Three qubits on a triangle with antisymmetric exchange, and one mode with transverse coupling

With Pauli matrices X, Y, Z and an untruncated oscillator a, in units of a's quantum,
H = 0.25(Z₁ + Z₂ + Z₃) − 0.5(X₁Z₂ − Z₁X₂ − X₁Z₃ + Z₁X₃ + X₂Z₃ − Z₂X₃) + a†a + 0.6(X₁ − X₃)(a + a†).
Bound the ground energy E from below, by sums of squares and by constraints on the ground state's moments.

Bounds are rounded outwards (lower ones down, upper ones up). Gaps and percentages come from the printed numbers.

H is real. A Ritz state with up to 16 quanta gives E ≤ −2.85275057, which is S ≈ 1.10 below the uncoupled level at −1.750. Dropping the square A†A with A = 0.6(X₁ − X₃) + a leaves −0.72 + 0.25(Z₁ + Z₂ + Z₃) − 0.5(X₁Z₂ − Z₁X₂ − X₁Z₃ + Z₁X₃ + X₂Z₃ − Z₂X₃) + 0.72X₁X₃, so E ≥ −2.9449, a gap of 0.084 S.

Any other squares A†A may be dropped too, if what remains acts on the qubits alone. Letting A combine a, a† and qubit operators of the same symmetry gives −2.8594, closing 93% of that gap. Further terms in A, the best pair first, with the runners-up in brackets:
X₁Z₂a and X₁Z₂a†: −2.852846, 99.9% closed (in their place, the pair with Z₂X₃a would reach about −2.852846 and that with X₁X₃a −2.853055).

Allowing every A that is linear in the oscillator is the same as minimizing ⟨H⟩ over moments of degree 2 with all ⟨A†A⟩ ≥ 0, and gives −2.8527521. An eigenstate also has ⟨[H, O]⟩ = 0.
A ground state has ⟨O†[H, O]⟩ ≥ 0 as well, since O cannot lower its energy. One case limits the fourth moment:
O = a²: ⟨1.2(X₁a†²a − X₃a†²a) + 2a†²a²⟩ ≤ 0.

In the table O runs over the products whose commutator fits the degree, and ⟨Oᵢ†[H, Oⱼ]⟩ is a positive matrix. A row keeps the bound from a subset of its constraints if that came out higher.
constraints | moments | lower bound | gap/S | time
degree 2: squares | 199 | −2.8527521 | 1.4e-6 | 40 ms
and [H, O] | 199 | −2.85275059 | 1.8e-8 | 70 ms
and O†[H, O] | 199 | −2.85275059* | 1.8e-8 | 1 s
degree 4: squares alone | 491 | −2.8527521 | 1.4e-6 | 0.4 s
and O†[H, O] for O = a² | 491 | −2.85275083 | 2.4e-7 | 0.5 s
and [H, O] | 491 | −2.85275058 | 9.1e-9 | 0.7 s
and O†[H, O] | 491 | −2.85275058* | 9.1e-9 | 10 s
*Proved, but the solver was too inaccurate to tell whether these constraints give more.
Squares of degree 4 alone gain nothing, as their quartic terms cannot cancel. The solver's residuals are bounded with the ground state's ‖aᵏψ‖ ≤ 1.2ᵏ, which follows from taking those powers for O. Maximizing ⟨H⟩ under the last row's constraints gives E ≤ −2.85264 with no trial state.

With ⟨H⟩ held below the Ritz bound, the sixth row encloses these moments of the equal mixture of ground states:
moment | first row's optimum (uncertified) | proved
⟨Z₁⟩ | 0.142 | [0.1421, 0.1422]
⟨Z₂⟩ | −0.935 | [−0.9355, −0.9354]
⟨Z₃⟩ | 0.142 | [0.1421, 0.1422]
⟨X₁Z₂⟩ | 0.950 | [0.9496, 0.9497]
⟨Z₁X₂⟩ | −0.250 | [−0.2505, −0.2504]
⟨X₁Z₃⟩ | −0.157 | [−0.1572, −0.1571]
⟨Z₁X₃⟩ | 0.157 | [0.1571, 0.1572]
⟨X₂Z₃⟩ | 0.250 | [0.2504, 0.2505]
⟨Z₂X₃⟩ | −0.950 | [−0.9497, −0.9496]